Sturmian bounds for BeLi₃H₃¹⁵⁺ as a piece of the body-centred cubic lattice

Nuclei 1–7, of charges 3, 1, 1, 3, 4, 1, 3, are fixed at (0,2,1), (1,1,0), (1,3,2), (2,0,1), (2,2,1), (3,1,2) and (3,3,2), in units of 1/√3. An electron in ℝ³, at distances r₁, …, r₇ from them, has H = −½Δ − 3/r₁ − 1/r₂ − 1/r₃ − 3/r₄ − 4/r₅ − 1/r₆ − 3/r₇ in atomic units. We enclose its ground energy E.

Bounds are rounded outwards (lower ones down, upper ones up), and the ratios Mv/v up for E's lower bound and down for its upper one. Gaps and percentages of −E come from the printed bounds.

The point group Cs makes the sites within {1,4} and {3,6} equivalent. The table gives the distances Rᵢⱼ, the potential of the other charges Zⱼ, and ⟨H⟩ (rounded up) in each nucleus's own 1s orbital. Distances, overlaps and matrices are shown rounded, but used unrounded.
site | to 1 | to 2 | to 3 | to 4 | to 5 | to 6 | to 7 | Σ Zⱼ/Rᵢⱼ | 1s energy
1 | 0 | 1 | 1 | 1.63 | 1.15 | 1.91 | 1.91 | 9.39 | −13.8
2 | 1 | 0 | 1.63 | 1 | 1 | 1.63 | 2 | 12.7 | −10.3
3 | 1 | 1.63 | 0 | 1.91 | 1 | 1.63 | 1.15 | 12.4 | −10.2
5 | 1.15 | 1 | 1 | 1.15 | 0 | 1 | 1 | 11.2 | −19.1
7 | 1.91 | 2 | 1.15 | 1.91 | 1 | 1.15 | 0 | 9.37 | −13.8
Site 5 gives E ≤ −19.1, and merging all 16 units of charge gives E ≥ −128.

In the inner product of −½Δ + k²/2, k/rᵢ = Σₙ Pᵢₙ/n, where Pᵢₙ projects on the n² Sturmians of shell n about site i (hydrogen orbitals, all with exponent k). So H ≥ −k²/2 exactly when K = Σ ZᵢPᵢₙ/n is at most k (Birman–Schwinger). Past shell N, replacing 1/n by 1/(N+1) raises K and gives a lower bound on E, while replacing it by 0 gives an upper bound. As Σₙ Pᵢₙ = 1, either leaves a finite matrix.

For N = 1, K ≤ 8 + ½Σ ZᵢPᵢ₁, and that sum's nonzero eigenvalues are those of Mᵢⱼ = S(Rᵢⱼ)Zⱼ, with the overlap S(R) = (1+kR)e^(−kR). For a positive v, the top one lies between the least and greatest (Mv)ᵢ/vᵢ (Collatz–Wielandt). At k = 10.1, S(1) = 0.00046 and the rest are under 0.0005. With v = 1 the greatest ratio is 4.004. So K ≤ 8 + 4.004/2 ≤ 10.1, and E ≥ −51.005.
For the upper bound, K ≥ Σ ZᵢPᵢ₁. At k = 4.1, S(1) = 0.085, S(1.15) = 0.050, S(1.63) = 0.0095, S(1.91) = 0.0034 and S(2) = 0.0025. Here are M, with its columns summed over equivalent sites, and a v:
M | 1,4 | 2 | 3,6 | 5 | 7 | v | Mv/v
1 | 3.029 | 0.085 | 0.088 | 0.202 | 0.010 | 1 | 4.460
2 | 0.507 | 1 | 0.019 | 0.338 | 0.008 | 0 | –
3 | 0.264 | 0.010 | 1.010 | 0.338 | 0.151 | 0 | –
5 | 0.302 | 0.085 | 0.169 | 4 | 0.254 | 7 | 4.115
7 | 0.021 | 0.003 | 0.101 | 0.338 | 3 | 2 | 4.193
So K reaches 4.115 ≥ 4.1, and E ≤ −8.405.

More shells, with k tuned, give these bounds in interval arithmetic. Only functions invariant under Cs are needed, as the ground state is positive.
N | functions | tail 16/(N+1) | lower | upper | gap/(−E) | time
1 | 5 | 8 | −50.1 | −8.6 | 217% | 20 ms
2 | 22 | 16/3 | −32.1 | −10.5 | 113% | 20 ms
3 | 58 | 4 | −24.7 | −13.4 | 59% | 20 ms
4 | 120 | 16/5 | −21.5 | −16.0 | 29% | 40 ms
6 | 350 | 16/7 | −19.9 | −18.5 | 7.3% | 0.1 s
8 | 768 | 16/9 | −19.53 | −18.94 | 3.1% | 0.5 s
11 | 1870 | 4/3 | −19.39 | −19.14 | 1.3% | 3.7 s
From N = 6 to 11 the gap falls like N^−2.8. The upper bound passes site 5's −19.1 by N = 11. An uncertified Ritz calculation in 382 Gaussians gives −19.29.

A cut only misprices the weight beyond it. Here, uncertified, are the N = 11 trial state's weights ⟨Pᵢₙ⟩ in percent, the Gaussians' ⟨1/rᵢ⟩ = −∂E/∂Zᵢ, and the same derivative of the N = 2 lower bound.
site | n=1 | 2 | 3 | 4 | 5 | 6 | 7 | n>7 | ⟨1/rᵢ⟩ | at N=2
1 | 0.4 | 1.9 | 8.6 | 23.2 | 30.0 | 16.3 | 5.9 | 13.7 | 0.888 | 2.66
2 | 0.4 | 3.9 | 16.1 | 31.0 | 25.1 | 9.6 | 4.4 | 9.5 | 1.00 | 2.66
3 | 0.4 | 3.9 | 16.9 | 32.4 | 24.7 | 7.9 | 4.2 | 9.6 | 1.01 | 2.66
5 | 77.9 | 18.9 | 2.4 | 0.4 | 0.2 | 0.1 | <0.1 | 0.1 | 3.91 | 7.99
7 | 0.9 | 4.0 | 15.2 | 30.5 | 26.2 | 9.5 | 4.0 | 9.7 | 1.02 | 2.67
So ⟨−½Δ⟩ ≈ −19.29 + 6×0.888 + 1.00 + 2×1.01 + 4×3.91 + 3×1.02 ≈ 7.8. Cutting only some sites from 8 shells to 2 drops the lower bound from −19.53 to −24.60 for {1,4} (26% of −E), −21.41 for {7} (9.8%), −20.68 for {3,6} (6.0%), −20.09 for {2} (2.9%) and −19.56 for {5} (0.16%).

Multiplying every length by t, at N = 8, with the nuclear repulsion U ≥ 83.36/t:
t | E | gap/(−E) | E + U at least
0.25 | [−48.117, −48.051] | 0.14% | 285
0.5 | [−30.45, −30.30] | 0.50% | 136
0.75 | [−23.24, −22.92] | 1.4% | 87.9
1 | [−19.53, −18.94] | 3.1% | 63.8
1.25 | [−17.42, −16.45] | 5.9% | 49.2
1.5 | [−16.2, −14.6] | 11% | 39.3
2 | [−14.9, −12.2] | 22% | 26.7
E rises with t (Lieb–Simon), so each row's lower bound holds out to the next, starting from −128 at t = 0. That keeps E + U above Be³⁺'s −8 for all t ≤ 2.